Density-matrix bounds for H₂GeO as the orbital space grows

The model geometry is planar C2v, with these bond lengths in Å: Ge–O 1.63; each Ge–H 1.54. Angle: H1–Ge–H2 114°. H(M) is the Coulomb Hamiltonian of 10 electrons in the 5 highest filled orbitals of restricted Hartree–Fock/def2-SVP and the first M − 5 of their MP2 natural virtual orbitals, with 16 inner orbitals (9 a₁, 1 a₂, 3 b₁, 3 b₂) kept full. This finite model is defined by its integrals in double precision, and its lower bounds say nothing about the continuum.

Orbitals (C2v labels; main atomic weights; outer means beyond the valence shells):
1 (a₁): σ(Ge–H); Ge 4s 42%, H 1s 36%
2 (b₂): σ(Ge–H); H 1s 42%, Ge 4p 40%
3 (a₁): σ(Ge–O); O 2p 68%, Ge 4p 13%
4 (b₁): π(Ge–O); O 2p 79%, Ge 4p 20%
5 (b₂): nonbonding; O 2p 76%, H 1s 21%
6 (b₁): π*(Ge–O); Ge 4p 68%, O 2p 20%, non-valence 12%
7 (a₁): σ*(Ge–O, Ge–H); Ge 4s 32%, O 2p 17%, H 1s 12%, non-valence 25%
8 (b₂): partly outer
9 (a₁): σ*(Ge–H); H 1s 37%, Ge 4p 29%, non-valence 19%
10 (b₂): outer

E(M) is its lowest singlet eigenvalue, in millihartree (mEh) from the Hartree–Fock determinant Φ, at −2151.0008 hartree. How tight are the lower bounds at M = 6, 7, 8, 9 and 10, and does a bound for one space hold in the next?

Energy bounds are rounded outwards (lower ones down, upper ones up), and the tabulated MP2, CCSD and CCSD(T) energies towards E. The gaps and percentages that follow come from the printed numbers, and are rounded up where marked ≤.

⟨H⟩ is linear in the one- and two-electron density matrices (the moments), so its minimum under conditions that every state obeys is a lower bound, here certified in interval arithmetic. The minimizing moments are called the optimum. With annihilators a, occupations n = a†a and their total N, ⟨B†B⟩ ≥ 0 for any linear combination B of monomials aa (D), a†a† (Q) or a†a (G). For aaa (T1) or a†aa (T2), the three-electron terms cancel in ⟨B†B + BB†⟩ ≥ 0. The moments are spin-invariant, and obey the sum rules ⟨X(N − 10)⟩ = ⟨XS_z⟩ = 0 for X = 1 or a†a.

The MP2 occupations of orbitals 6 to 10 are 0.056, 0.038, 0.033, 0.012, 0.0060. Full CI gives the trial states Ψ, which are numerically exact.
M | determinants | totally symmetric singlet functions | distinct moments | E ≤
6 | C(6,5)² = 36 | 9 | 120 | −27.2233
7 | C(7,5)² = 441 | 60 | 209 | −64.0515
8 | C(8,5)² = 3,136 | 326 | 337 | −107.482
9 | C(9,5)² = 15,876 | 1,408 | 534 | −122.663
10 | C(10,5)² = 63,504 | 5,068 | 806 | −135.483

Lower bounds, each with its gap over the correlation energy −E(M) and its seconds:
M | DQ | DQG | DQG+T1 | DQG+T1+T2
6 | −27.2234 (≤ 0.00037%, 0.02) | −27.2234 (≤ 0.00037%, 0.03) | −27.2234 (≤ 0.00037%, 0.05) | −27.2234 (≤ 0.00037%, 0.2)
7 | −214.5 (235%, 0.03) | −66.049 (3.1%, 0.06) | −65.750 (2.7%, 0.1) | −64.2011 (0.23%, 0.6)
8 | −651 (506%, 0.05) | −112.91 (5.1%, 0.09) | −111.45 (3.7%, 0.2) | −107.921 (0.41%, 1.4)
9 | −943 (669%, 0.1) | −136.03 (11%, 0.2) | −128.62 (4.9%, 0.6) | −123.244 (0.47%, 3.6)
10 | −1393 (928%, 0.3) | −153.08 (13%, 0.4) | −142.84 (5.4%, 1.2) | −136.119 (0.47%, 8.9)
At M = 6 there are only two holes, for which Q is exact.

At M = 7 (moments are uncertified), the DQG optimum violates T1, for example on orbitals 1 [σ(Ge–H)], 3 [σ(Ge–O)], 4 [π(Ge–O)], 6 [π*(Ge–O)] and 7 [σ*(Ge–O, Ge–H)]. Take B₁ = a₆↑a₄↓a₃↑, B₂ = a₇↑a₃↓a₁↑, B₃ = a₇↑a₃↓a₃↑ and B₄ = a₇↑a₃↑a₁↓, with {B₁†, B₂} = 0 (braces are anticommutators).
rounded mean of | Ψ | DQG
{B₁†, B₁} = n₃↑n₄↓n₆↑ + (1−n₃↑)(1−n₄↓)(1−n₆↑) = 1 − n₃↑ − n₄↓ − n₆↑ + n₃↑n₄↓ + n₃↑n₆↑ + n₄↓n₆↑ | 0.01078 | 0.01136
{B₂†, B₂} = n₁↑n₃↓n₇↑ + (1−n₁↑)(1−n₃↓)(1−n₇↑) | 0.00886 | 0.00942
{B₃†, B₃} = n₃↑n₃↓n₇↑ + (1−n₃↑)(1−n₃↓)(1−n₇↑) | 0.00171 | 0.00167
{B₄†, B₄} = n₁↓n₃↑n₇↑ + (1−n₁↓)(1−n₃↑)(1−n₇↑) | 0.00160 | 0.00143
{B₁†, B₃} = [n₃↑ + (1−n₃↑)]a†₄↓a†₆↑a₇↑a₃↓ = a†₄↓a†₆↑a₇↑a₃↓ | 0.00238 | 0.00335
{B₁†, B₄} = −[n₃↑ + (1−n₃↑)]a†₄↓a†₆↑a₇↑a₁↓ = −a†₄↓a†₆↑a₇↑a₁↓ | 0.00139 | 0.00176
{B₂†, B₃} = [n₃↓n₇↑ − (1−n₃↓)(1−n₇↑)]a†₁↑a₃↑ = −(1 − n₃↓ − n₇↑)a†₁↑a₃↑ | 0.00183 | 0.00213
{B₂†, B₄} = [n₇↑ + (1−n₇↑)]a†₁↑a†₃↓a₃↑a₁↓ = a†₁↑a†₃↓a₃↑a₁↓ | −0.00040 | −0.00028
{B₃†, B₄} = −[n₃↑n₇↑ − (1−n₃↑)(1−n₇↑)]a†₃↓a₁↓ = (1 − n₃↑ − n₇↑)a†₃↓a₁↓ | −0.00023 | −0.00035
For B = 2B₁ + B₂ − 5B₃ − 3B₄, the last column gives ⟨B†B + BB†⟩ = 4×0.01136 + 0.00942 + 25×0.00167 + 9×0.00143 − 20×0.00335 − 12×0.00176 − 10×0.00213 + 6×0.00028 − 30×0.00035 = −0.00876, against 0.02205 in Ψ. Alone, this 4×4 block gives E ≥ −66.045, closing 0.2% of the gap.

At M = 7, the DQG optimum violates T2, for example on orbitals 1 [σ(Ge–H)], 3 [σ(Ge–O)], 4 [π(Ge–O)], 6 [π*(Ge–O)] and 7 [σ*(Ge–O, Ge–H)]. Take B₁ = a†₇↓a₇↑a₆↑, B₂ = a†₄↓a₇↑a₁↑ and B₃ = a†₄↓a₇↑a₃↑.
rounded mean of | Ψ | DQG
{B₁†, B₁} = n₆↑n₇↑(1−n₇↓) + (1−n₆↑)(1−n₇↑)n₇↓ = n₇↓ + n₆↑n₇↑ − n₆↑n₇↓ − n₇↑n₇↓ | 0.00621 | 0.00694
{B₂†, B₂} = n₁↑(1−n₄↓)n₇↑ + (1−n₁↑)n₄↓(1−n₇↑) | 0.00595 | 0.00628
{B₃†, B₃} = n₃↑(1−n₄↓)n₇↑ + (1−n₃↑)n₄↓(1−n₇↑) | 0.00104 | 0.00108
{B₁†, B₂} = [n₇↑ + (1−n₇↑)]a†₄↓a†₆↑a₇↓a₁↑ = a†₄↓a†₆↑a₇↓a₁↑ | 0.00085 | 0.00119
{B₁†, B₃} = [n₇↑ + (1−n₇↑)]a†₄↓a†₆↑a₇↓a₃↑ = a†₄↓a†₆↑a₇↓a₃↑ | −0.00179 | −0.00281
{B₂†, B₃} = [(1−n₄↓)n₇↑ − n₄↓(1−n₇↑)]a†₁↑a₃↑ = −(n₄↓ − n₇↑)a†₁↑a₃↑ | 0.00104 | 0.00131
For B = B₁ − B₂ + 3B₃, the last column gives ⟨B†B + BB†⟩ = 0.00694 + 0.00628 + 9×0.00108 − 2×0.00119 − 6×0.00281 − 6×0.00131 = −0.00416, against 0.00284 in Ψ. Alone, this 3×3 block gives E ≥ −66.036, closing 0.7% of the gap.

At M = 8, the DQG optimum violates T1, for example on orbitals 2 [σ(Ge–H)], 3 [σ(Ge–O)], 5 [nonbonding] and 8 [partly outer]. Take B₁ = a₈↑a₃↑a₂↑ and B₂ = a₈↑a₅↑a₃↑.
rounded mean of | Ψ | DQG
{B₁†, B₁} = n₂↑n₃↑n₈↑ + (1−n₂↑)(1−n₃↑)(1−n₈↑) = 1 − n₂↑ − n₃↑ − n₈↑ + n₂↑n₃↑ + n₂↑n₈↑ + n₃↑n₈↑ | 0.0106 | 0.0103
{B₂†, B₂} = n₃↑n₅↑n₈↑ + (1−n₃↑)(1−n₅↑)(1−n₈↑) | 0.0024 | 0.0013
{B₁†, B₂} = −[n₃↑n₈↑ − (1−n₃↑)(1−n₈↑)]a†₂↑a₅↑ = (1 − n₃↑ − n₈↑)a†₂↑a₅↑ | 0.0042 | 0.0047
In the last column the cross term's size exceeds the Cauchy–Schwarz limit √(0.0103×0.0013) = 0.0037. For B = B₁ − 2B₂, ⟨B†B + BB†⟩ = 0.0103 + 4×0.0013 − 4×0.0047 = −0.0033, against 0.0034 in Ψ. Alone, this 2×2 block gives E ≥ −112.85, closing 1.1% of the gap.

At M = 8, the DQG optimum violates T2, for example on orbitals 2 [σ(Ge–H)], 5 [nonbonding], 7 [σ*(Ge–O, Ge–H)] and 8 [partly outer]. Take B₁ = a†₇↑a₈↑a₂↑ and B₂ = a†₇↑a₈↑a₅↑.
rounded mean of | Ψ | DQG
{B₁†, B₁} = n₂↑(1−n₇↑)n₈↑ + (1−n₂↑)n₇↑(1−n₈↑) = n₇↑ − n₂↑n₇↑ + n₂↑n₈↑ − n₇↑n₈↑ | 0.0110 | 0.0092
{B₂†, B₂} = n₅↑(1−n₇↑)n₈↑ + (1−n₅↑)n₇↑(1−n₈↑) | 0.0029 | 0.0006
{B₁†, B₂} = [(1−n₇↑)n₈↑ − n₇↑(1−n₈↑)]a†₂↑a₅↑ = −(n₇↑ − n₈↑)a†₂↑a₅↑ | −0.0041 | −0.0042
In the last column the cross term's size exceeds the Cauchy–Schwarz limit √(0.0092×0.0006) = 0.0023. For B = B₁ + 2B₂, ⟨B†B + BB†⟩ = 0.0092 + 4×0.0006 − 4×0.0042 = −0.0052, against 0.0062 in Ψ. Alone, this 2×2 block gives E ≥ −112.81, closing 1.8% of the gap.

The best bounds enclose the fall in E at each step. The last two columns name the first trial state that lies below the smaller space's lower bound.
step | at least | at most | undercuts DQG | undercuts DQ
6 → 7 | −27.2234 − (−64.0515) = 36.8281 | −27.2233 − (−64.2011) = 36.9778 | M = 7 | M = 7
7 → 8 | −64.2011 − (−107.482) = 43.2809 | −64.0515 − (−107.921) = 43.8695 | M = 8 | none here
8 → 9 | −107.921 − (−122.663) = 14.742 | −107.482 − (−123.244) = 15.762 | M = 9 | none here
9 → 10 | −123.244 − (−135.483) = 12.239 | −122.663 − (−136.119) = 13.456 | none here | none here
So a bound does not carry over: the best one for M = 6, 7, 8 or 9 is provably false in the next space.

Floating-point approximations, and the side of E(M) on which the bounds put them:
M | MP2 | CCSD | CCSD(T)
6 | −17.0 above | −27.2234 undecided | −27.2234 undecided
7 | −55.4 above | −63.00 above | −63.75 above
8 | −111.3 below | −105.0 above | −106.77 above
9 | −122.37 above | −120.0 above | −121.82 above
10 | −130.2 above | −132.5 above | −134.52 above
With all 35 virtual orbitals, MP2 gives −237.4.